Ternary alloy on the rectangular lattice: how to share the energy among clusters

The infinite rectangular lattice consists of the integer points (x, y), with metric R² = x² + 2y². Each site holds an atom X, Y or Z. An X or Y has the energy −μ, and a pair of them has V, labelled by its symmetry class and species. Z has no energy.

class | R² | example | pairs per site
1 | 1 | (0,0) to (1,0) | 1
2 | 2 | (0,0) to (0,1) | 1

Bound the ground-state energy per site, E₀, for (V₁_XX, V₁_YY, V₁_XY, V₂_XX, V₂_YY, V₂_XY, μ_X, μ_Y) = (20, −7, 7, 11, 11, −4, 15, 1), (10, 5, 10, 4, 4, −5, 15, 9) and (−10, 4, 6, 8, −3, −2, 8, 2).

With θ and P the fractions of sites and of ordered pairs that hold those species, the energy per site is E = V₁_XX P₁_XX + V₁_YY P₁_YY + 2V₁_XY P₁_XY + V₂_XX P₂_XX + V₂_YY P₂_YY + 2V₂_XY P₂_XY − μ_X θ_X − μ_Y θ_Y. If a cluster's energy ε averages to E over its symmetry images, then E₀ ≥ min ε. Equal shares divide each coefficient by the number of such terms in the cluster. Optimized shares, from a linear program, move weight between terms that are congruent under the lattice's symmetries. Consistent marginals also allow differences of congruent products that are not in H, which average to zero too. Every bound is checked exactly on all states. The clusters need not be nested, and a site's letter also stands for its value.

sites | cluster | terms in θ_X, θ_Y, P₁_XX, P₁_YY, P₁_XY, P₂_XX, P₂_YY, P₂_XY | states up to symmetry
4 | a (0,0), b (1,0), c (0,1), d (1,1) | 4, 4, 2, 2, 4, 2, 2, 4 | 27
5 | a (0,−1), b (−1,0), c (0,0), d (1,0), e (0,1) | 5, 5, 2, 2, 4, 2, 2, 4 | 108
6 | a (0,0), b (1,0), c (2,0), d (0,1), e (1,1), f (2,1) | 6, 6, 4, 4, 8, 3, 3, 6 | 216

The 4-site cluster can be checked by hand. The table below lists its states up to symmetry, with their sums of the terms in θ_X, θ_Y, P₁_XX, P₁_YY, P₁_XY, P₂_XX, P₂_YY, P₂_XY, and their energies.
For (20, −7, 7, 11, 11, −4, 15, 1), equal shares for (θ_X, θ_Y, P₁_XX, P₁_YY, P₁_XY, P₂_XX, P₂_YY, P₂_XY) are (−15/4, −1/4, 10, −7/2, 7/2, 11/2, 11/2, −2), which gives ε₁ ≥ −39/4.
For (10, 5, 10, 4, 4, −5, 15, 9), equal shares are (−15/4, −9/4, 5, 5/2, 5, 2, 2, −5/2), which gives ε₂ ≥ −19/2.
For (−10, 4, 6, 8, −3, −2, 8, 2), equal shares are (−2, −1/2, −5, 2, 3, 4, −3/2, −1), which gives ε₃ ≥ −21/2.

abcd | sums of its terms | 4ε₁ | 4ε₂ | 2ε₃
ZZZZ | 0, 0, 0, 0, 0, 0, 0, 0 | 0 | 0 | 0
ZZZX | 1, 0, 0, 0, 0, 0, 0, 0 | −15 | −15 | −4
ZZZY | 0, 1, 0, 0, 0, 0, 0, 0 | −1 | −9 | −1
ZZXX | 2, 0, 1, 0, 0, 0, 0, 0 | 10 | −10 | −18
ZZXY | 1, 1, 0, 0, 1, 0, 0, 0 | −2 | −4 | 1
ZZYY | 0, 2, 0, 1, 0, 0, 0, 0 | −16 | −8 | 2
ZXZX | 2, 0, 0, 0, 0, 1, 0, 0 | −8 | −22 | 0
ZXZY | 1, 1, 0, 0, 0, 0, 0, 1 | −24 | −34 | −7
ZXXZ | 2, 0, 0, 0, 0, 0, 0, 0 | −30 | −30 | −8
ZXXX | 3, 0, 1, 0, 0, 1, 0, 0 | 17 | −17 | −14
ZXXY | 2, 1, 0, 0, 1, 0, 0, 1 | −25 | −29 | −5
ZXYZ | 1, 1, 0, 0, 0, 0, 0, 0 | −16 | −24 | −5
ZXYX | 2, 1, 0, 0, 1, 1, 0, 0 | 5 | −11 | 5
ZXYY | 1, 2, 0, 1, 0, 0, 0, 1 | −39 | −33 | −4
ZYZY | 0, 2, 0, 0, 0, 0, 1, 0 | 20 | −10 | −5
ZYXX | 2, 1, 1, 0, 0, 0, 0, 1 | 1 | −29 | −21
ZYXY | 1, 2, 0, 0, 1, 0, 1, 0 | 19 | −5 | −3
ZYYZ | 0, 2, 0, 0, 0, 0, 0, 0 | −2 | −18 | −2
ZYYX | 1, 2, 0, 0, 1, 0, 0, 1 | −11 | −23 | −2
ZYYY | 0, 3, 0, 1, 0, 0, 1, 0 | 5 | −9 | −2
XXXX | 4, 0, 2, 0, 0, 2, 0, 0 | 64 | −4 | −20
XXXY | 3, 1, 1, 0, 1, 1, 0, 1 | 22 | −16 | −11
XXYY | 2, 2, 1, 1, 0, 0, 0, 2 | −22 | −38 | −20
XYXY | 2, 2, 0, 0, 2, 1, 1, 0 | 40 | 8 | 7
XYYX | 2, 2, 0, 0, 2, 0, 0, 2 | −20 | −28 | −2
XYYY | 1, 3, 0, 1, 1, 0, 1, 1 | −4 | −14 | −2
YYYY | 0, 4, 0, 2, 0, 0, 2, 0 | 12 | 0 | −2

For (20, −7, 7, 11, 11, −4, 15, 1), take species X where 2x + y ≡ 0 mod 4; species Z for 2; otherwise species Y (4-site cell). Its moments (θ_X, θ_Y, P₁_XX, P₁_YY, P₁_XY, P₂_XX, P₂_YY, P₂_XY) are (1/4, 1/2, 0, 1/2, 0, 0, 0, 1/4), so E₀ ≤ −39/4. The table gives a lowest state of each cluster under equal shares, and its lower bounds. Gaps, in brackets, are relative to the ordering energy (a uniformly random configuration’s energy minus this one’s), −7/9 + 39/4 = 323/36. An entry “same” repeats the bound to its left.

sites | lowest state | equal | optimized | marginals
4 | ZXYY | −39/4 | same | same
5 | XYYYX | −88/5 (87%) | −31/3 (6.5%) | −39/4
6 | XZXYYY | −35/3 (21%) | −39/4 | same

So E₀ = −39/4. On 5 sites equal shares pick XYYYX, which, averaged over the cluster's symmetries, gives ⟨bˣ⟩ = 0 but ⟨aˣ⟩ = 1 (aˣ is 1 if a holds X, and otherwise 0), although these are congruent. On 5 sites optimized shares still allow ZXZXZ (1/3), XYYYX (1/3) and YZXZY (1/3), which give ⟨aˣbʸ⟩ = 1/3 but ⟨aʸbˣ⟩ = 0.

For (10, 5, 10, 4, 4, −5, 15, 9), take species Y where y ≡ 0 mod 2; otherwise species X (2-site cell). Its moments are (1/2, 1/2, 1/2, 1/2, 0, 0, 0, 1/2), so E₀ ≤ −19/2. Gaps, in brackets, are relative to the ordering energy, −13/3 + 19/2 = 31/6.

sites | lowest state | equal | optimized | marginals
4 | XXYY | −19/2 | same | same
5 | XZYZX | −64/5 (64%) | −29/3 (3.2%) | −19/2
6 | XZXYZY | −34/3 (35%) | −19/2 | same

So E₀ = −19/2.

For (−10, 4, 6, 8, −3, −2, 8, 2), take species Y where 2x + y ≡ 0 mod 4; species Z for 2; otherwise species X (4-site cell). Its moments are (1/2, 1/4, 1/2, 0, 0, 0, 0, 1/4), so E₀ ≤ −21/2. Gaps, in brackets, are relative to the ordering energy, −23/9 + 21/2 = 143/18. Consistent marginals gain nothing over optimized shares on these clusters.

sites | lowest state | equal | optimized
4 | ZYXX | −21/2 | same
5 | YXXXY | −88/5 (89%) | −21/2
6 | XXXYZY | −11 (6.3%) | −21/2

So E₀ = −21/2. On 5 sites equal shares pick YXXXY, which gives ⟨cˣ⟩ = 1 but ⟨aˣ⟩ = 0.

The linear programs for the two largest clusters took 0.05 s on 5 sites and 0.09 s on 6 sites.